The magnetization curve of the spin-(½, 3/2) Heisenberg comb with single-ion anisotropy

Each cell n ∈ ℤ has spins aₙ and bₙ of lengths ½ and 3/2 (ħ = 1), and

H = H₀ − h Sᶻ_total, with H₀ = Σₙ [aₙ·aₙ₊₁ + 1.5 aₙ·bₙ + 2 (bᶻₙ)²].

Bound M, the ground state's Sᶻ per cell, for h ≥ 0.

Bounds on energies, M and h are rounded outwards (lower ones down, upper ones up). Widths come from the printed bounds.

Let e(h) be the ground-state energy per cell. At h = 5, the translates of

K = 0.85 a₁·a₂ + 0.15 a₂·a₃ + 0.65 a₁·b₁ + 0.85 a₂·b₂ + 0.75 (bᶻ₁)² + 1.25 (bᶻ₂)² − 2.25 aᶻ₁ − 2.7 aᶻ₂ − 0.05 aᶻ₃ − 2.05 bᶻ₁ − 2.95 bᶻ₂

add up to H. The lowest sectors of K begin at −4.610 for total Sᶻ = 3/2 (20 states), −4.621 for 5/2 (12), −4.574 for 7/2 (5) and −4.125 for 9/2 (1). So e(5) ≥ −4.621.

Below, L ≤ e comes in the same way from clusters of up to seven spins, with the best added operator that cancels between translates. These are separate certificates, which are not printed, and L(5) = −4.59959 improves on the bound from K. A matrix-product state with ⟨H₀⟩ ≤ ε and magnetization m (both rounded safely) gives e ≤ U = ε − hm, rounded up. Reversing all spins shows that M ≥ 0 for h > 0. A ground state at h is a trial state at h′, so (h′ − h)M ≤ U(h) − L(h′), and the best h′ on each side gives the last column. A cluster certificate proves M = 2 for h > 5.823.

h | ε | m | U | L | proved M
0 | −1.42077 | 0 | −1.42077 | −1.42169 | within ±0.00097
0.5 | −1.42077 | 0 | −1.42077 | −1.4217 | 0 to 0.0020
1 | −1.42077 | 0 | −1.42077 | −1.42174 | 0 to 0.16
1.5 | −0.9743 | 0.3384 | −1.4819 | −1.498 | 0.12 to 0.52
2 | −0.5184 | 0.6011 | −1.7206 | −1.74 | 0.44 to 0.76
2.5 | 0.40079 | 1 | −2.09921 | −2.09969 | 0.71 to 1.01
3 | 0.40079 | 1 | −2.59921 | −2.59964 | 0.9990 to 1.0002
3.5 | 0.40079 | 1 | −3.09921 | −3.09962 | 0.99952 to 1.00026
4 | 0.40079 | 1 | −3.59921 | −3.5996 | 0.99968 to 1.00038
4.5 | 0.40079 | 1 | −4.09921 | −4.09959 | 0.9997 to 1.0008
5 | 0.40079 | 1 | −4.59921 | −4.59959 | 0.99 to 1.26
5.5 | 3.3424 | 1.5558 | −5.2145 | −5.227 | 1.22 to 1.83
6 | 5.875 | 2 | −6.125 | −6.125 | 2

The trial energy −1.42077 exceeds L(1) by at most 0.00097, so M ≤ 0.00097/(1 − h) below 1. For 0 < h ≤ 0.75, this keeps M within 0 to 0.0039. The trial state at h = 0 has, averaged over n, ⟨aₙ·aₙ₊₁⟩ = −0.095, ⟨aₙ·bₙ⟩ = −1.219 and ⟨(bᶻₙ)²⟩ = 0.251.

The trial energy 0.40079 − h exceeds L(2.5) by at most 0.00048 and L(5) by at most 0.00038, so 1 − 0.00048/(h − 2.5) ≤ M ≤ 1 + 0.00038/(5 − h) in between. For 3.125 ≤ h ≤ 4.375, this keeps M within 0.9992 to 1.0007, where 1 is 1/2 of saturation. The trial state at h = 2.5 has, averaged over n, ⟨aᶻₙ⟩ = 0.284, ⟨bᶻₙ⟩ = 0.716, ⟨aₙ·aₙ₊₁⟩ = 0.028, ⟨aₙ·bₙ⟩ = −0.663 and ⟨(bᶻₙ)²⟩ = 0.683.

At h = 4, the rows 2.5 and 5 give (−2.09969 + 3.59921)/1.5 ≤ M ≤ (−3.59921 + 4.59959)/1. That interval depends on the cluster (a run of sites in the order a₁, b₁, a₂, …) as follows. The row a₁…a₃ beats the −4.621 of K on the same cluster, because K has only simple weights and no other added operator.

best of up to three clusters of each length, by the sum of both L | L(2.5) | L(5) | M(4) | width, as a part of saturation | time
a₁b₁a₂ | −2.193 | −4.734 | 0.93 to 1.14 | 11% | 0.1 s
a₁…b₂ | −2.128 | −4.628 | 0.980 to 1.029 | 2.5% | 0.2 s
a₁…a₃ | −2.104 | −4.6022 | 0.9968 to 1.0030 | 0.31% | 0.4 s
b₁…a₄ | −2.1016 | −4.6016 | 0.9984 to 1.0024 | 0.20% | 1 s
first table (up to 7 spins) | −2.09969 | −4.59959 | 0.99968 to 1.00038 | 0.035% | 7 s

The rounded table can't prove an exactly flat plateau, but it limits how wide one can be. A state of magnetization M has ⟨H₀⟩ ≥ L + hM for every row of the first table. To be a ground state it must lie at or below every trial energy, which is possible only between the fields listed here for chosen values of M.

M | ⟨H₀⟩ ≥ | lowest h | highest h
0 | −1.42169 | 0 | (−0.9743 + 1.42169)/0.3384 ≤ 1.33
1 | 0.40041 | (0.40041 + 0.5184)/(1 − 0.6011) ≥ 2.30 | (3.3424 − 0.40041)/(1.5558 − 1) ≤ 5.30